The hyperfine ground state of a metal ion with 23 nuclei

A spin 1/2, S₁, has H = Σ A S₁·I (model values, MHz) with 1 × ⁵⁹Co (I = 7/2, A = 60), 4 × ¹⁴N (I = 1, A = 24), 2 × ³¹P (I = 1/2, A = 12), 4 × ¹H (I = 1/2, A = 8), 4 × ¹H (I = 1/2, A = 4), 2 × ¹⁹F (I = 1/2, A = 1) and 6 × ¹H (I = 1/2, A = −40). Bound the lowest energy E₀.

Bounds are rounded outwards (lower ones down, upper ones up), term by term in the sums for δ. Errors come from the printed bounds.

E₀ is at least the sum of the minima of H's parts, and for spins a ≤ b a dot product lies between −a(b+1) and ab. Nucleus by nucleus, E₀ ≥ −60×(1/2)×(7/2 + 1) − 4×24×(1/2)×(1 + 1) − 2×12×(1/2)×(1/2 + 1) − 4×8×(1/2)×(1/2 + 1) − 4×4×(1/2)×(1/2 + 1) − 2×1×(1/2)×(1/2 + 1) − 6×40×(1/2)×(1/2) = −346.5.

Call the groups' total spins S₂ to S₈. A star of bonds has no sign problem, so by Perron–Frobenius the ground state has each at its largest size, K = 7/2 for S₂, 4×1 = 4 for S₃, 2×1/2 = 1 for S₄, 4×1/2 = 2 for S₅, 4×1/2 = 2 for S₆, 2×1/2 = 1 for S₇ and 6×1/2 = 3 for S₈. Lieb–Mattis gives its total spin, S = |7/2 + 4 + 1 + 2 + 2 + 1 − 3 − 1/2| = 10. The collinear state gives E₀ ≤ −(1/2)×(60×7/2 + 24×4 + 12×1 + 8×2 + 4×2 + 1×1 + 40×3) = −231.5, and group by group E₀ ≥ −60×(1/2)×(7/2 + 1) − 24×(1/2)×(4 + 1) − 12×(1/2)×(1 + 1) − 8×(1/2)×(2 + 1) − 4×(1/2)×(2 + 1) − 1×(1/2)×(1 + 1) − 40×(1/2)×3 = −286.

Slice the couplings into nested layers, each with one coupling to a sum of spins S(…):
  36 S₁·S₂ ≥ −36×(1/2)×(7/2 + 1) = −81
  12 S₁·S(2,3) ≥ −12×(1/2)×(15/2 + 1) = −51
  4 S₁·S(2,3,4) ≥ −4×(1/2)×(17/2 + 1) = −19
  4 S₁·S(2,3,4,5) ≥ −4×(1/2)×(21/2 + 1) = −23
  3 S₁·S(2…6) ≥ −3×(1/2)×(25/2 + 1) = −20.25
  S₁·S(2…7) ≥ −1×(1/2)×(27/2 + 1) = −7.25
  −40 S₁·S₈ ≥ −40×(1/2)×3 = −60
So E₀ ≥ −261.5.

The negative couplings give at least −60, and the positive ones can be treated better. For spin 1/2 and A > 0 the ground state has every group up and the central spin down, mixed with single flip-flops. Its energy is −ΣAK/2 − δ, where the secular equation reads δ = Σ A²K/(2ΣAK + 2δ − A). Here 2ΣAK = 686 and A²K = 60²×7/2 = 12600, 24²×4 = 2304, 12²×1 = 144, 8²×2 = 128, 4²×2 = 32, 1²×1 = 1. The right side falls with δ, so upper and lower bounds alternate, starting from half the largest A:
  δ ≤ 30 gives δ ≥ 12600/686 + 2304/722 + 144/734 + 128/738 + 32/742 + 1/745 ≥ 18.36 + 3.19 + 0.19 + 0.17 + 0.04 + 0.001 = 21.951
  δ ≥ 21.951 gives δ ≤ 12600/669.902 + 2304/705.902 + 144/717.902 + 128/721.902 + 32/725.902 + 1/728.902 ≤ 18.81 + 3.27 + 0.21 + 0.18 + 0.05 + 0.002 = 22.522
  δ ≤ 22.522 gives δ ≥ 12600/671.044 + 2304/707.044 + 144/719.044 + 128/723.044 + 32/727.044 + 1/730.044 ≥ 18.776 + 3.258 + 0.2 + 0.177 + 0.044 + 0.001 = 22.456
  δ ≥ 22.456 gives δ ≤ 12600/670.912 + 2304/706.912 + 144/718.912 + 128/722.912 + 32/726.912 + 1/729.912 ≤ 18.781 + 3.26 + 0.201 + 0.178 + 0.045 + 0.002 = 22.467
So E₀ ≥ −60 − (686/4 + 22.467) = −253.967.

From above, couple spins of sizes a and b to c (a ⊗ b → c), step by step. In a coupled state Sᵢ acts as gᵢS(X) (projection theorem), with g = 1 at first. Joining X to Y adds the energy G times the product S(X)·S(Y), where G = Σ A gᵢgⱼ over the bonds between them:
  Align S(1,8) to 7/2: g = 1/7 for spin 1/2 and 6/7 for spin 3, inner bonds −40×1.5 = −60.
  Align S(2,3) to 15/2: g = 7/15 for spin 7/2 and 8/15 for spin 4.
  Align S(4,5,6,7) to 6: g = 1/6 for spin 1 and 1/3 for spin 2.
  S(1,8) with S(2,3), 7/2 ⊗ 15/2 → 4: product (20 − 15.75 − 63.75)/2 = −29.75, G = 60×(1/7)×(7/15) + 24×(1/7)×(8/15) = 204/35, energy −173.4; g scales by (15.75 − 29.75)/20 = −7/10 and 17/10.
  S(1,2,3,8) with S(4,5,6,7), 4 ⊗ 6 → 10: product (110 − 20 − 42)/2 = 24, G = 12×(−1/10)×(1/6) + 8×(−1/10)×(1/3) + 4×(−1/10)×(1/3) + 1×(−1/10)×(1/6) = −37/60, energy −14.8.
So E₀ ≤ −60 − 173.4 − 14.8 = −248.2, with S = 10.

Diagonalizing 1989 states certifies −252.81 ≤ E₀ ≤ −252.80 MHz. Measured from the upper end, and relative to the 21.3 that it gains below the collinear state, the errors are 440% for nuclei, 156% for groups, 41% for layers, 5.5% for δ and 22% for the coupled state. At total Sᶻ = 10, ⟨Sᶻ⟩ ≈ −0.423 for S₁, 3.234 for S₂, 3.856 for S₃, 0.984 for S₄, 1.982 for S₅, 1.994 for S₆, 1.000 for S₇ and −2.626 for S₈, which add up to it apart from rounding.